A colour centre with 13 nuclei, in a field

An electron spin 1/2 has H = 300 Sᶻ + Σ A S·I (model values, MHz) with 6 × ¹³C (I = 1/2, A = 10), 3 × ¹³C (I = 1/2, A = 3), 3 × ¹³C (I = 1/2, A = 1) and 1 × ¹⁴N (I = 1, A = −30). Bound the lowest energy E at M = Sᶻ + Σ Iᶻ = −7/2, 1/2 and 5/2.

Bounds are rounded outwards (lower ones down, upper ones up), and the pieces' minima and the coefficients in Hψ/ψ are rounded down. Gains and percentages come from the printed bounds.

A star of bonds has no sign problem, so by Perron–Frobenius each group's total spin K is maximal in the lowest state, K = (3, 3/2, 3/2, 1). Give each a piece A S·K + βSᶻ − μm, with m = Sᶻ + Kᶻ. These sum to H − μM if Σβ = 300 + 3μ, and then E ≥ μM + the sum of their minima. Their lower Breit–Rabi levels are −A/4 − μm − ½√(A²(K+½)² + 2Aβm + β²), or AK/2 ± β/2 − μm in the stretched states m = ±(K+½). With μ = 0, β = (231, 52, 17, 0) gives E ≥ −131.085 − 28.373 − 9.292 − 15.000 = −183.75 at every M.

Barta's bound is E ≥ min Hψ/ψ for any ψ > 0, with the off-diagonal elements made negative. View a group as 2K qubits with n up, and take ψ = Π zⁿ. To the diagonal energy, flip-flops add −Σ|A|z(2K − n)/2 with the electron up, and −Σ|A|n/(2z) with it down.

M = −7/2. The basis state Sᶻ = −1/2, Kᶻ = (1, −3/2, −3/2, −1) gives E ≤ −(300 + 10×1 − 3×3/2 − 1×3/2 + 30×1)/2 = −167. With μ = −4.97 the minima are:
  A = 10, β = 299.29, at m = −1/2: −2.5 − 2.485 − ½√(35² − 2992.9 + 299.29²) ≥ −153.146
  A = 3, β = 1.5, at m = −2 (stretched): 2.25 − 0.75 − 9.94 ≥ −8.440
  A = 1, β = −3.3, at m = −2 (stretched): 0.75 + 1.65 − 9.94 ≥ −7.540
  A = −30, β = −12.4, at m = −3/2 (stretched): −15 + 6.2 − 7.455 ≥ −16.255
So E ≥ −153.146 − 8.440 − 7.540 − 16.255 + 17.395 = −167.986. With z = (9.49, 0.373, 0.0995, 1), Hψ/ψ is at least:
  electron up, Σn = 3: −169.528 + 52.45n₁ + 2.059n₂ + 0.549n₃, least at (0, 0, 1, 2): −168.979
  electron down, Σn = 4: −147 − 5.527n₁ − 5.522n₂ − 5.526n₃, least at (4, 0, 0, 0): −169.108
So E ≥ −169.108 by Barta. Diagonalizing 48 states certifies [−167.98249, −167.98248], with ⟨Kᶻ⟩ ≈ (0.99, −1.50, −1.50, −1.00).

M = 1/2. The basis state Sᶻ = −1/2, Kᶻ = (3, 1/2, −3/2, −1) gives E ≤ −(300 + 10×3 + 3×1/2 − 1×3/2 + 30×1)/2 = −180. With μ = −1.5 the minima are:
  A = 10, β = 235, at m = 5/2: −2.5 + 3.75 − ½√(35² + 11750 + 235²) ≥ −129.326
  A = 3, β = 63.5, at m = 0: −0.75 − ½√(6² + 63.5²) ≥ −32.642
  A = 1, β = 1, at m = −2 (stretched): 0.75 − 0.5 − 3 ≥ −2.750
  A = −30, β = −4, at m = −3/2 (stretched): −15 + 2 − 2.25 ≥ −15.250
So E ≥ −129.326 − 32.642 − 2.750 − 15.250 − 0.75 = −180.718. With z = (9.5, 13, 1, 1), Hψ/ψ is at least:
  electron up, Σn = 7: −228 + 52.5n₁ + 21n₂ + n₃, least at (0, 2, 3, 2): −183
  electron down, Σn = 8: −147 − 5.527n₁ − 1.616n₂ − n₃, least at (6, 2, 0, 0): −183.394
So E ≥ −183.394 by Barta. Diagonalizing 90 states certifies [−180.48140, −180.48139], with ⟨Kᶻ⟩ ≈ (3.00, 0.50, −1.50, −1.00).

M = 5/2. The basis state Sᶻ = −1/2, Kᶻ = (3, 3/2, −1/2, −1) gives E ≤ −(300 + 10×3 + 3×3/2 − 1×1/2 + 30×1)/2 = −182. With μ = −0.51 the minima are:
  A = 10, β = 229, at m = 5/2: −2.5 + 1.275 − ½√(35² + 11450 + 229²) ≥ −128.815
  A = 3, β = 50, at m = 1: −0.75 + 0.51 − ½√(6² + 300 + 50²) ≥ −26.868
  A = 1, β = 20.47, at m = 0: −0.25 − ½√(2² + 20.47²) ≥ −10.534
  A = −30, β = −1, at m = −3/2 (stretched): −15 + 0.5 − 0.765 ≥ −15.265
So E ≥ −128.815 − 26.868 − 10.534 − 15.265 − 1.275 = −182.757. With z = (12, 44, 130, 1), Hψ/ψ is at least:
  electron up, Σn = 9: −636 + 65n₁ + 67.5n₂ + 65.5n₃, least at (6, 0, 1, 2): −180.5
  electron down, Σn = 10: −147 − 5.417n₁ − 1.535n₂ − 0.504n₃, least at (6, 3, 1, 0): −184.611
So E ≥ −184.611 by Barta. Diagonalizing 67 states certifies [−182.46845, −182.46844], with ⟨Kᶻ⟩ ≈ (3.00, 1.50, −0.50, −1.00).

Each bound's distance from the upper end of E's enclosure, relative to that end's gain below the basis state. The last two bounds optimize a log ψ that is quadratic in the n's:
M | gain | pieces | Barta | quadratic, lower | quadratic, upper
−7/2 | 0.98248 | 0.36% | 115% | −167.98249 (<0.01%) | −167.98248 (<0.01%)
1/2 | 0.48139 | 49% | 605% | −180.544 (13%) | −180.48134 (0.010%)
5/2 | 0.46844 | 62% | 457% | −182.487 (4.0%) | −182.46843 (<0.01%)